Ground-state bootstrap of two coupled Kerr oscillators

Bosonic modes a and b have, with no cut-off on the number of quanta,
  H = a†²a² − 2a†a + b†²b² − 2b†b + (a†b† + ab).
Bound its lowest eigenvalue E₀ on both sides.

Bounds, including derived ones, are rounded outwards (lower ones down, upper ones up). Widths and growth factors come from the printed numbers.

H conserves a†a − b†b. Means are taken in a ground state, averaged over all phase rotations that fix H, (a, b) → (b, a) and complex conjugation, so they are real. The equations of motion are
  [a, H] = 2a†a² − 2a + b†
  [b, H] = 2b†b² + a† − 2b
Stationarity, ⟨[O, H]⟩ = 0, gives
  O = ab: 2⟨a†a²b⟩ + 2⟨b†ab²⟩ + ⟨a†a⟩ − 4⟨ab⟩ + ⟨b†b⟩ + 1 = 0
No operator lowers the ground energy, so ⟨O†[H, O]⟩ ≥ 0:
  O = a: −2⟨a†²a²⟩ + 2⟨a†a⟩ − ⟨ab⟩ ≥ 0
  O = a†: 2⟨a†²a²⟩ + 2⟨a†a⟩ + ⟨ab⟩ − 2 ≥ 0
  O = a†a: −⟨ab⟩ ≥ 0
  O = a†b: 2⟨a†²b†a²b⟩ − 2⟨a†b†²ab²⟩ − ⟨a†a²b⟩ + 4⟨a†b†ab⟩ + ⟨b†ab²⟩ − 2⟨b†²b²⟩ − 2⟨ab⟩ ≥ 0

For a short certificate, H equals −7.13 + Σ v†Gv, where the positive pivots of G's Gaussian elimination show that it is a sum of squares:
  v = (ab, b†b, a†a, a†b†, 1), G = [0.1863, −0.21453, −0.26906, −0.07499, 1.124; −0.21453, 0.9711, −0.20167, 0.143, −1.56252; −0.26906, −0.20167, 0.8009, 0.08106, −1.50897; −0.07499, 0.143, 0.08106, 0.03834, −0.49112; 1.124, −1.56252, −1.50897, −0.49112, 7.03386], pivots ≈ 0.19, 0.72, 0.051, 5.2×10⁻⁴, 0.040
    v†Gv = 0.8009a†²a² − 0.188(a†²b†a + a†a²b) − 0.07499(a†²b†² + a²b²) − 0.1787a†b†ab − 0.07153(a†b†²b + b†ab²) + 0.9711b†²b² − 2.1787a†a + 0.85694(a†b† + ab) − 2.1156b†b + 7.0722
  v = (a², b†a, b†²), G = [0.1991, 0.188, 0.07499; 0.188, 0.1787, 0.07153; 0.07499, 0.07153, 0.0289], pivots ≈ 0.20, 0.0012, 2.2×10⁻⁴
    v†Gv = 0.1991a†²a² + 0.188(a†²b†a + a†a²b) + 0.07499(a†²b†² + a²b²) + 0.1787a†b†ab + 0.07153(a†b†²b + b†ab²) + 0.0289b†²b² + 0.1787a†a + 0.14306(a†b† + ab) + 0.1156b†b + 0.0578
So E₀ ≥ −7.13.

By themselves, squares O†O with O above degree 2 add nothing, since their leading terms can't cancel. They count in the rows that impose both ⟨O†O⟩ ≥ 0 and ⟨O†[H, O]⟩ ≥ 0. The table has the least and greatest ⟨H⟩ that the constraints allow, for all O up to a degree, from exactly checked semidefinite duals. The width between them is relative to 2.46, the best upper bound's gain over the best coherent state, whose energy is about −4.5.

constraints | free moments | lower | upper | width | seconds
squares only | 6 | −7.08 | none | — | 0.03
both, degree 2 | 8 | −7.08 | −2.59 | 1.8 | 0.07
both, degree 3 | 13 | −7.025 | −5.84 | 0.48 | 0.1
both, degree 4 | 19 | −6.9652 | −6.70 | 0.11 | 0.3
both, degree 5 | 26 | −6.96410162 | −6.96410161 | 4.1×10⁻⁹ | 1

A trial state with 30 oscillator states a mode gives E₀ ≤ −6.96410161. With constraints left out at degree 4, each bound's distance from the opposite end of the best interval, [−6.96410162, −6.96410161], grows by the factor in brackets:

restriction | lower | upper
O above degree 2 only annihilates | −7.033 (×63) | −4.31 (×10)
O above degree 2 has at most one creation operator | −7.013 (×45) | −5.26 (×6.5)
no O above degree 2 mixes modes | −6.992 (×25) | −4.06 (×11)
⟨O†[H, O]⟩ ≥ 0 only to degree 3, stationarity kept | −6.9652 (×1.0) | −6.69 (×1.0)
⟨O†O⟩ only to degree 3 | −6.993 (×26) | −6.57 (×1.5)

With ⟨H⟩ at most the trial state's energy, the constraints bound other means, beside uncertified values.

mean of | certified at degree 4 | an optimum with squares only
a†a | [1.8735, 1.8822] | 1.90
a†²a² | [2.128, 2.149] | 2.10
a†b† + ab | [−3.7321, −3.7263] | −3.67
a†b†ab | [4.002, 4.031] | 4.00

The best coherent state, rounded to a = −1.2 and b = 1.2, gives E₀ ≤ −4.492. On the Fock states |0, 0⟩, |1, 1⟩, |2, 2⟩, |3, 3⟩, |4, 4⟩,
  H = [0, 1, 0, 0, 0; 1, −4, 2, 0, 0; 0, 2, −4, 3, 0; 0, 0, 3, 0, 4; 0, 0, 0, 4, 8],
and the vector (0.1, −0.71, 1, −0.51, 0.14) gives E₀ ≤ −6.953. The ratio ⟨a†²a²⟩/⟨a†a⟩² is in [0.600, 0.613], so the number distribution is narrower than Poisson's. The covariance of a†a and b†b is positive, in [0.459, 0.521].